Weighted cluster bounds for the Kondo–Heisenberg model on the tetragonal lattice at n = 1

Spin-½ electrons move on an infinite three-dimensional lattice. Each site i also has a localized spin ½, labelled i′. The bond vectors, in the lattice basis, are of two types:
  α (in the layers): (1,0,0), (0,1,0), with t = 1, J′ = 0.5
  β (between layers): (0,0,1), with t = 0.8, J′ = 0.32
Each site has six bonds.

  H = Σ_bonds [−t T_ij + J′ S_i′·S_j′] + Σ_sites J_K S_i·S_i′,

with T_ij = Σ_σ (c†_iσ c_jσ + h.c.) and S_i the spin at i. Here J_K = −4. There is n = 1 electron per site, and e is the ground-state energy per site. How well do clusters of 2 to 6 sites bound e from below?

Bounds are rounded outwards (lower ones down, upper ones up), and levels are rounded down unless marked “about”. Gaps and percentages come from the printed numbers.

Single bonds. Sharing each site's terms equally among its bonds writes H as a sum of two-site operators h.
  α, 2 per cell: h = −T_12 + 0.5 S_1′·S_2′ − (2/3)(S_1·S_1′ + S_2·S_2′). With N = 0 to 4 electrons the lowest levels are −0.375, 1/24 − (1/12)√301 ≥ −1.4042, −2.4275, 1/24 − (1/12)√301 ≥ −1.4042 and −0.375.
  β, 1 per cell: h = −0.8 T_12 + 0.32 S_1′·S_2′ − (2/3)(S_1·S_1′ + S_2·S_2′). The levels are −0.24, −1.0764, −1.9042, −1.0764 and −0.24.
The minima add, so e ≥ 2 × (−2.4275) − 1.9042 = −6.7592.

Upper bounds come from trial states. Uncorrelated sites, filled at random so as to minimize just the on-site terms, have energy −1. A Fermi sea among frozen local spins (hardly any net spin) gives e ≤ −2.5636. Separate rods holding 1/2 of the bonds, in matrix-product states of bond dimension 50, give e ≤ −2.1153. A gap is the distance from a lower bound to −2.5636, relative to the energy −1 + 2.5636 = 1.5636 gained over the uncorrelated sites.

Anderson's clusters. Averaging a ground state over the lattice's symmetries keeps its energy and gives equivalent terms equal means. So if a cluster operator h has the same total coefficient, for each type of term, as one cell of H, then e = ⟨h⟩, which is at least the lowest level λ of h over all sectors of particle number and Sᶻ. Particle–hole symmetry makes a chemical potential unnecessary. A cluster's means refer to the lowest state of h, or to a mixture if there are several. The table gives the lower bound on e when each total is shared equally, and when the shares are optimized. Sites are named by position, so 100 is the site at (1,0,0).
row | sites | shape | bonds | largest sector | equal weights | optimized | gap | seconds
(a) | 000 001 010 | path | 1α 1β | 56 | −5.4780 | −5.2800 | 174% | <0.1
(b) | 000 001 010 011 | 4-ring | 2α 2β | 346 | −4.9922 | −4.9922 | 155% | <0.1
(c) | 000 001 010 100 | star | 2α 1β | 346 | −4.3247 | −4.0605 | 96% | 0.2
(d) | 000 001 010 100 110 | 4-ring, one dangling site | 4α 1β | 2252 | −4.2339 | −3.9456 | 88% | 1
(e) | 001 010 011 021 111 | star | 3α 1β | 2252 | −3.9135 | −3.5802 | 65% | 2
(f) | 011 101 110 111 121 211 | star | 4α 1β | 15184 | −3.6983 | −3.3169 | 48% | 100
Optimized, (e) with 5 sites beats every equal-weight row. At equal size, optimized (c) beats (b) and (e) beats (d) despite having fewer bonds.

Number the sites as listed, from 1. Row (a) has bonds α 13, β 12. Its optimized weights round to
  h = −2 T_13 − 0.8 T_12 − 3.21 S_1·S_1′ + 0.02 S_2·S_2′ − 0.81 S_3·S_3′ + S_1′·S_3′ + 0.32 S_1′·S_2′.
With 0, 1, 2, … electrons the lowest levels are about −0.77, −3.22, −5.278, −5.280, −5.278, −3.22, −0.77. The proved minimum gives e ≥ −5.2800.

Row (c) has bonds α 13 14, β 12. Its optimized weights round to
  h = −2(T_13 + T_14)/2 − 0.8 T_12 − 4 S_1·S_1′ + (S_1′·S_3′ + S_1′·S_4′)/2 + 0.32 S_1′·S_2′.
The levels are about −0.56, −2.76, −4.060, −4.060, −4.060, −4.060, −4.060, −2.76, −0.56. The proved minimum gives e ≥ −4.0605.

Row (d) has bonds α 13 14 35 45, β 12. Its optimized weights round to
  h = −1.58(T_13 + T_14)/2 − 0.42(T_35 + T_45)/2 − 0.8 T_12 − 3.32 S_1·S_1′ − 0.28 S_2·S_2′ − 0.08(S_3·S_3′ + S_4·S_4′)/2 − 0.32 S_5·S_5′ + 0.87(S_1′·S_3′ + S_1′·S_4′)/2 + 0.13(S_3′·S_5′ + S_4′·S_5′)/2 + 0.32 S_1′·S_2′.
The levels are about −0.56, −2.40, −3.56, −3.77, −3.940, −3.946, −3.940, −3.77, −3.56, −2.40, −0.56. The proved minimum gives e ≥ −3.9456.

Row (e) has bonds α 13 34 35, β 23. In its certificate, h is the sum over rows of the coefficient times the average of the operators.
operators | equal share | mean at equal shares (uncertified) | optimized coefficient, rounded
S_i·S_i′, total −4:
  S_1·S_1′, S_4·S_4′, S_5·S_5′ | 3/5 | 0.20 | 0
  S_2·S_2′ | 1/5 | 0.18 | 0
  S_3·S_3′ | 1/5 | 0.05 | −4
The terms that leave no choice add −2(T_13 + T_34 + T_35)/3 − 0.8 T_23 + (S_1′·S_3′ + S_3′·S_4′ + S_3′·S_5′)/3 + 0.32 S_2′·S_3′.
The levels are about −0.50, −2.49, −3.580, −3.580, −3.580, −3.580, −3.580, −3.580, −3.580, −2.49, −0.50. The proved minimum gives e ≥ −3.5802. Equal weights let ⟨S_1·S_1′⟩ exceed ⟨S_3·S_3′⟩ by 0.15, and the optimum brings both to about 0.11.

Reweighting (e) gains 0.3333, or 25% of its gap at equal weights.

The gap 1.0166 of (e) splits among the terms of H by the difference of their uncertified means:
term | coefficient per site | mean in the bound | in the best trial state | part of the gap
T_ij on α bonds | −2 | 0.89863 | 0.63599 | 0.525
T_ij on β bonds | −0.8 | 1.07835 | 0.49974 | 0.463
S_i·S_i′ | −4 | 0.11310 | 0.14047 | −0.109
S_i′·S_j′ on α bonds | 1 | −0.35724 | −0.25000 | 0.107
S_i′·S_j′ on β bonds | 0.32 | −0.34559 | −0.25000 | 0.031

Result: −3.3169 ≤ e ≤ −2.5636, a gap of 48%. The lower bound comes from row (f), by a separate certificate that is not shown.